Critical couplings of the tail ln(r)/r⁴ outside a hard core in two dimensions, from Birman–Schwinger traces

In the continuum in two dimensions, H = −∇² − g v(r) (ħ = 1, mass ½), with v(r) = ln(r)/r⁴ outside a hard core at r = 1, where the wavefunction vanishes. Bound states with |m| = 1 appear at couplings g₁ < g₂ < …. Bound the first two from the sums Tₙ = Σⱼ gⱼ⁻ⁿ, then repeat for |m| = 2 and for |m| = 3.

Bounds are rounded outwards (lower ones down, upper ones up). Percentages come from the printed numbers.

At zero energy the decaying radial function is f/r, with f″ − f′/r = −g v f and f(∞) = 1. It fits the core when the Jost function D(g) = f(1) vanishes. In f = Σ(−g)ⁿfₙ, with f₀ = 1, the step from v fₙ to fₙ₊₁ turns r^(−p) into r^(2−p)/((p − 2)p). Logarithms follow by differentiating in p. With D = Σ(−g)ⁿdₙ:

v f₀ = ln(r)/r⁴
f₁ = 3/(32r²) + ln(r)/(8r²)
d₁ = 3/32 = 0.09375
v f₁ = 3 ln(r)/(32r⁶) + ln²(r)/(8r⁶)
f₂ = 83/(27648r⁴) + 19 ln(r)/(2304r⁴) + ln²(r)/(192r⁴)
d₂ = 83/27648 ≈ 0.003002025
v f₂ = 83 ln(r)/(27648r⁸) + 19 ln²(r)/(2304r⁸) + ln³(r)/(192r⁸)
f₃ = 1031/(21233664r⁶) + 181 ln(r)/(884736r⁶) + 59 ln²(r)/(221184r⁶) + ln³(r)/(9216r⁶)
d₃ = 1031/21233664 ≈ 0.00004855497
d₄ ≈ 4.736144×10⁻⁷, d₅ ≈ 3.088728×10⁻⁹, d₆ ≈ 1.441355×10⁻¹¹

Decimals are shown rounded, and later steps use unrounded values. D is the determinant Π(1 − g/gⱼ) of a positive kernel, so T₁ = d₁, T₂ = d₁T₁ − 2d₂, and so on by Newton's identities:

T₂ = 9/1024 − 83/13824 = 77/27648 ≈ 0.002785012
T₃ = 77/294912 − 83/294912 + 1031/7077888 = 887/7077888 ≈ 0.0001253199
T₄ = 887/75497472 − 6391/764411904 + 1031/226492416 − 335219/176947200000 ≈ 6.045633×10⁻⁶
T₅ ≈ 2.968331×10⁻⁷, T₆ ≈ 1.464793×10⁻⁸

Positivity means Tₙ^(−1/n) < g₁ < Tₙ₋₁/Tₙ. By Bonferroni's inequalities, the first zero of D cut off at order n is a lower bound for odd n and an upper one for even n. A validated node count gives 20.21977 < g₁ < 20.21978, and brackets give each printed bound's relative error, from the middle of that interval.

n | Tₙ^(−1/n) | Tₙ₋₁/Tₙ | zero at order n
1 | 10.6 (48%) | none | 10.6 (48%)
2 | 18.9 (6.5%) | 33.7 (67%) | none
3 | 19.98 (1.2%) | 22.3 (10%) | 18.0 (11%)
4 | 20.166 (0.27%) | 20.73 (2.5%) | 20.84 (3.1%)
5 | 20.206 (0.068%) | 20.37 (0.74%) | 20.171 (0.24%)
6 | 20.2164 (0.017%) | 20.265 (0.22%) | 20.2234 (0.018%)

Four traces also define a 2×2 Ritz problem, (T₁ − gT₂)(T₃ − gT₄) = (T₂ − gT₃)², or g² − 192.3532g + 3526.622 = 0. Its roots G₁ ≈ 20.524 and G₂ ≈ 171.83 give g₁ ≤ 20.53, 1.6 times closer than T₃/T₄, and g₂ ≤ 172. Taking G₂⁻⁴ ≈ 1.15×10⁻⁹ out of T₄ raises that trace's bound from 20.16691 to g₁ ≥ 20.16787, which removes 1.8% of its error. Taking G₁⁻² ≈ 0.0023740 out of T₂ gives g₂ ≥ 49.3, which is 23% below the node count's g₂ ≈ 64.089.

For |m| = 2, the divisor is (p − 2)(p + 2):
v f₀ = ln(r)/r⁴
f₁ = 1/(18r²) + ln(r)/(12r²)
d₁ = 1/18 ≈ 0.05555556
v f₁ = ln(r)/(18r⁶) + ln²(r)/(12r⁶)
f₂ = 5/(4096r⁴) + 17 ln(r)/(4608r⁴) + ln²(r)/(384r⁴)
d₂ = 5/4096 ≈ 0.001220703
d₃ = 2293/155520000, d₄ = 2081/18345885696
T₂ = 1/324 − 5/2048 = 107/165888 ≈ 0.0006450135
T₃ = 107/2985984 − 5/73728 + 2293/51840000 = 45721/3732480000 ≈ 0.00001224950
T₄ = 45721/67184640000 − 535/679477248 + 2293/2799360000 − 2081/4586471424 ≈ 2.585477×10⁻⁷
Then g² − 386.6025g + 15821.73 = 0, so 44.35 ≤ g₁ ≤ 46.6 and, from T₃, 75 ≤ g₂ ≤ 341.

For |m| = 3, the divisor is (p − 2)(p + 4):
v f₀ = ln(r)/r⁴
f₁ = 5/(128r²) + ln(r)/(16r²)
d₁ = 5/128 = 0.0390625
v f₁ = 5 ln(r)/(128r⁶) + ln²(r)/(16r⁶)
f₂ = 331/(512000r⁴) + 53 ln(r)/(25600r⁴) + ln²(r)/(640r⁴)
d₂ = 331/512000 ≈ 0.0006464844
d₃ = 8189/1327104000, d₄ ≈ 3.885188×10⁻⁸
T₂ = 25/16384 − 331/256000 = 477/2048000 ≈ 0.0002329102
T₃ = 477/52428800 − 331/13107200 + 8189/442368000 = 16679/7077888000 ≈ 2.356494×10⁻⁶
T₄ ≈ 9.2050544×10⁻⁸ − 1.50572777×10⁻⁷ + 2.41038240×10⁻⁷ − 1.55407501×10⁻⁷ ≈ 2.710851×10⁻⁸
Then g² − 670.4604g + 49690.15 = 0, so 77.9 ≤ g₁ ≤ 84.9 and, from T₃, 111 ≤ g₂ ≤ 586.

In these two cases node counts give g₁ ≈ 44.766 and 79.514, and g₂ ≈ 103.94 and 154.02, so g₂/g₁ goes from 3.17 to 2.32 and 1.94. Bargmann's 1/T₁ now falls short of g₁ by 60% and 68%, and T₂^(−1/2) by 12% and 18%. These intervals don't order the second |m| = 1 level and the first |m| = 3 level, which the node count puts at g ≈ 64.089 and 79.514.